The best shape of cluster for the attractive Hubbard model on the diamond lattice at n = 3/4

Spin-½ electrons move on an infinite three-dimensional lattice with sites A and B in each cell. Each cell's bonds, with the far end's cell offset in brackets, are A–B, B–A(1,0,0), B–A(0,1,0), B–A(0,0,1). Each site has four bonds.

  H = −Σ_bonds t T_ij + Σ_sites U d_i,

with T_ij = Σ_σ (c†_iσ c_jσ + h.c.), n_i = n_i↑ + n_i↓ and d_i = n_i↑ n_i↓. Here t = 1 and U = −4. There are n = 3/4 electrons per site, or 3/2 per cell, and e is the ground-state energy per site.

Which of these clusters of seven sites gives the highest lower bound on e? Sites are named by position, so B100 is site B of cell (1,0,0).
  (a) A011 B011 A012 B100 A101 B101 A111
  (b) A000 B000 A001 B001 A010 A011 A100
  (c) A001 B001 A010 B010 A011 B100 A101
  (d) A000 B000 A001 B001 A010 B010 A100
  (e) A001 B001 A002 B010 A011 B011 A101
  (f) A011 B011 B100 A101 B101 A110 A111
  (g) A010 B010 A011 A100 B100 A101 A110
  (h) A011 B011 A101 B101 A110 B110 A111
  (i) A001 B001 B010 A011 B100 A101 A110

Bounds are rounded outwards (lower ones down, upper ones up). Gaps come from the printed numbers.

Averaging a ground state over the lattice's symmetries keeps its energy and gives equivalent terms equal means. All sites are equivalent. So if a cluster operator h has the same total coefficient, for each type of term, as one cell of H − μ Σ n_i, then 2e − 1.5μ = ⟨h⟩, which is at least the lowest level λ of h over all sectors of particle number and Sᶻ. Each bound has its own best μ, and a cluster's means refer to a mixture of the lowest states of h with the right density. A cell has four bonds, so with the sites numbered as listed, equal weights are:
cluster | bonds | shape | weight of a bond | of a site
(a) | 12 23 27 45 56 67 | tree | 2/3 | 2/7
(b) | 12 23 25 27 34 46 | tree | 2/3 | 2/7
(c) | 12 25 27 34 45 67 | tree | 2/3 | 2/7
(d) | 12 23 25 27 34 56 | tree | 2/3 | 2/7
(e) | 12 23 25 27 45 56 | tree | 2/3 | 2/7
(f) | 12 27 34 36 45 57 | path | 2/3 | 2/7
(g) | 12 23 27 45 56 57 | tree | 2/3 | 2/7
(h) | 12 27 34 47 56 67 | tree | 2/3 | 2/7
(i) | 12 24 26 34 37 56 57 | 6-ring, one dangling site | 4/7 | 2/7

Upper bounds come from trial states. Uncorrelated sites, filled at random so as to minimize just the on-site terms, have energy −1.5. A BCS state (on-site pair amplitudes up to 0.31) gives e ≤ −2.2944. Separate rods holding 3/4 of the bonds, in matrix-product states of bond dimension 50, give e ≤ −2.1500. A gap is the distance from a lower bound to −2.2944, relative to the energy −1.5 + 2.2944 = 0.7944 gained over the uncorrelated sites.

Each bound is at its best μ. N lists the particle numbers in one optimal mixture, with uncertified probabilities.
cluster | equal weights | optimized weights | gap | N | seconds
(a) | −3.2120 | −2.9560 | 83% | 4 (0.297), 5 (0.156), 6 (0.547) | 1
(b) | −3.1102 | −2.7076 | 52% | 3 (0.105), 4 (0.462), 6 (0.310), 10 (0.121), others (0.002) | 4
(c) | −3.2101 | −2.9372 | 81% | 4 (0.31), 5 (0.13), 6 (0.56) | 2
(d) | −3.1521 | −2.7064 | 52% | 4 (0.375), 6 (0.625) | 1
(e) | −3.0738 | −2.7038 | 52% | 4 (0.681), 5 (0.006), 6 (0.010), 7 (0.012), 8 (0.276), 9 (0.005), 10 (0.010) | 1
(f) | −3.2276 | −3.1077 | 102% | 4 (0.375), 6 (0.625) | 0.6
(g) | −3.1327 | −2.9141 | 78% | 4 (0.680), 5 (0.005), 6 (0.008), 7 (0.006), 8 (0.297), others (0.004) | 1
(h) | −3.1834 | −2.9302 | 80% | 4 (0.375), 6 (0.625) | 0.9
(i) | −3.0377 | −2.9100 | 77% | 4 (0.375), 6 (0.625) | 1

Cluster (e) is best after optimization, while with equal weights (i) is best. More bonds do not settle it: (i) has 7, against 6 in (e). Reweighting helps (d) most, by 0.4457.

The weights of (f), at μ = −3.23, round to
  h = −0.53(T_12 + T_36)/2 − 1.41(T_27 + T_34)/2 − 2.06(T_45 + T_57)/2 + 0.03(d_1 + d_6)/2 − 2.03(d_2 + d_3)/2 − 3.78(d_4 + d_7)/2 − 2.22 d_5 + 0.17(n_1 + n_6)/2 + 1.61(n_2 + n_3)/2 + 2.94(n_4 + n_7)/2 + 1.74 n_5.
With 0, 1, 2, … electrons the lowest levels are about 0.00, −0.23, −1.03, −1.12, −1.370, −1.364, −1.370, −1.19, −1.04, −0.49, −0.16, 1.01, 1.68, 3.71, 4.92. The proved minimum gives e ≥ [−1.3704 − 3.23 × 1.5]/2 = −3.1077.

The weights of (d), at μ = −2.29, round to
  h = −1.9(T_12 + T_27)/2 − 2.03(T_23 + T_25)/2 − 0.07(T_34 + T_56)/2 − 7.34 d_2 − 0.69(d_3 + d_5)/2 + 0.03(d_4 + d_6)/2 + 4.17 n_2 + 0.4(n_3 + n_5)/2 + 0.01(n_4 + n_6)/2.
The levels are about 0.00, −0.70, −1.970, −1.974, −1.977, −1.978, −1.980, −1.980, −1.980, −1.955, −1.93, −1.90, −1.87, 0.28, 1.16. The proved minimum gives e ≥ [−1.9801 − 2.29 × 1.5]/2 ≥ −2.7076. A separate certificate, not shown, has less rounded coefficients, and its own minimum over all particle numbers gives −2.7064.

For (e), at μ = −2.28, h is the sum over rows of the coefficient times the average of the operators.
operators | equal share | mean at equal shares (uncertified) | optimized coefficient, rounded
T_ij, total −4:
  T_12, T_23, T_27 | 1/2 | 1.05 | −2.79
  T_25 | 1/6 | 0.62 | −1.09
  T_45, T_56 | 1/3 | 1.26 | −0.12
d_i, total −8:
  d_1, d_3, d_7 | 3/7 | 0.12 | 0
  d_2 | 1/7 | 0.35 | −7.09
  d_4, d_6 | 2/7 | 0.35 | −0.04
  d_5 | 1/7 | 0.31 | −0.87
n_i, total 4.56:
  n_1, n_3, n_7 | 3/7 | 0.43 | 0
  n_2 | 1/7 | 1.11 | 4.04
  n_4, n_6 | 2/7 | 0.92 | 0.03
  n_5 | 1/7 | 1.00 | 0.49
The levels are about 0.00, −0.70, −1.948, −1.954, −1.988, −1.988, −1.988, −1.988, −1.988, −1.981, −1.981, −1.90, −1.88, 0.25, 1.12. The proved minimum gives e ≥ [−1.9881 − 2.28 × 1.5]/2 ≥ −2.7041. A separate certificate with less rounded coefficients gives −2.7038. Equal weights let ⟨n_2⟩ exceed ⟨n_1⟩ by 0.68, and the optimum brings both to about 0.75.

The gap 0.4094 of (e) splits among the terms of H by the difference of their uncertified means:
term | coefficient per site | mean in the bound | in the best trial state | part of the gap
T_ij | −2 | 0.8814 | 0.6798 | 0.403
d_i | −4 | 0.2353 | 0.2337 | 0.006

Two shapes can share H, each adding its own λ. Pairing (e) with (a), (b), (c), (d), (f), (g), (h) or (i) gains nothing at this precision.

Result: −2.7038 ≤ e ≤ −2.2944, a gap of 52%. The lower bound comes from the separate certificate for cluster (e).

With U set to zero, the optimized bounds become (a) −2.2289, (b) −1.9365, (c) −2.2231, (d) −1.9365, (e) −1.9365, (f) −2.4143, (g) −2.1951, (h) −2.2184 and (i) −2.1667, so now (b), (d) and (e) tie for best.